Extinction rate of a population with infection, coalescence and gap filling

Each site of an infinite chain is empty (0) or holds a particle (1). Strings of adjacent sites change as follows:
1 → 0 at rate 1
10 → 11 and 01 → 11 at rate 1 each
11 → 10 and 11 → 01 at rate 0.75 each
101 → 111 at rate 0.75
Bound the gap α above the empty state: the supremum of the rates at which the mean particle number decays exponentially from every finite start.

Bounds are rounded outwards (lower ones down, upper ones up). The percentage width comes from the printed bounds.

Let [w] count the occurrences of a pattern w, with * for any site, and let a prime denote the expected rate of change. Empty sites can be eliminated, as in [10] = [1] − [11]. Then
[1]′ = [1] − 3.5[11] + 0.75[1*1] − 0.75[111]
[11]′ = 2[1] − 5.5[11] + 3.5[1*1] − 5[111]
[1*1]′ = 2[11] − 2[1*1] − 3.5[111] + 2[1**1] − [1*11] − [11*1] − 1.5[1111]
[111]′ = 2[11] + 2.75[1*1] − 10.75[111] + 1.75[1*11] + 1.75[11*1] − 5[1111]

Lower bounds. These equations need not close. It is enough to find a combination F, at least a multiple of the particle number, with F′ ≤ −γF in every finite configuration; then α ≥ γ.
- F = [1] has F′ = [1] − 3.5[11] + 0.75[1*1] − 0.75[111]. On the configurations 1, 11, 101, 111, 1001, 1011, 1101, 1111, −F′/F is −1.00, 0.75, −1.38, 1.33, −1.00, −0.08, −0.08, 1.63. In general −F′ + 1.75F = 4.25[11] + 0.75[001] ≥ 0, which does not show decay.
- F = 2[1] − [11] = [1] + [01] has F′ = −1.5[11] − 2[1*1] + 3.5[111]. On the configurations 1, 11, 101, 111, 1001, 1011, 1101, 1111, −F′/F is 0, 0.50, 0.50, 0.38, 0, 0.70, 0.70, 0.30. In general −F′ = 1.5[011] + 2[101] ≥ 0, which does not show decay.
- F = 20[1] − 13[11] − 4[1*1] + 5[111] = 8[1] + 7[01] + 4[001] + [010] has F′ = −6[1] + 3.5[11] − 8.75[1*1] + 10.25[111] − 8[1**1] + 12.75[1*11] + 12.75[11*1] − 19[1111]. On the configurations 1, 11, 101, 111, 1001, 1011, 1101, 1111, −F′/F is 0.30, 0.31, 0.58, 0.27, 0.50, 0.43, 0.43, 0.28. In general −F′ − 0.27F = 0.05[01] + 0.55[010] + 0.33[101] + 4.75[0101] + 1.16[0110] + 8[1001] + 4.75[1010] + 0.34[1111] ≥ 0, so α ≥ 0.27.

Upper bounds. Ending the process once its particles span more than 3 sites only speeds the decay. The shapes 1, 11, 101, 111 then have the generator G = [[−3,2,0,0], [3.5,−5.5,0,2], [2,0,−6.75,2.75], [0,3.5,2.5,−8]]. The vector f = (13, 14, 9, 10) has −Gf = (11, 11.5, 7.25, 8.5) ≤ 0.850f, so α ≤ 0.850. Widths 2, 4, 6, 9, 12 with f optimized give 1.33, 0.628, 0.458, 0.383, 0.3626 (the last in 4 s).

An F with F′ ≥ −γF likewise gives α ≤ γ. Linear programs over the patterns up to each length, verified in integers, give:
length | α ≥ | α ≤ | seconds
1 | fails (≈ −1.8) | 2.50 | 0.2
2 | none | 0.940 | 0.2
3 | 0.293 | 0.620 | 0.2
4 | 0.341 | 0.483 | 0.2
5 | 0.350 | 0.424 | 0.3
6 | 0.3529 | 0.396 | 0.6
8 | 0.3541 | 0.371 | 10

So 0.3541 ≤ α ≤ 0.3626, a width of 2.3% of the upper bound. Of the lengths tried, 3 is the first to prove exponential extinction.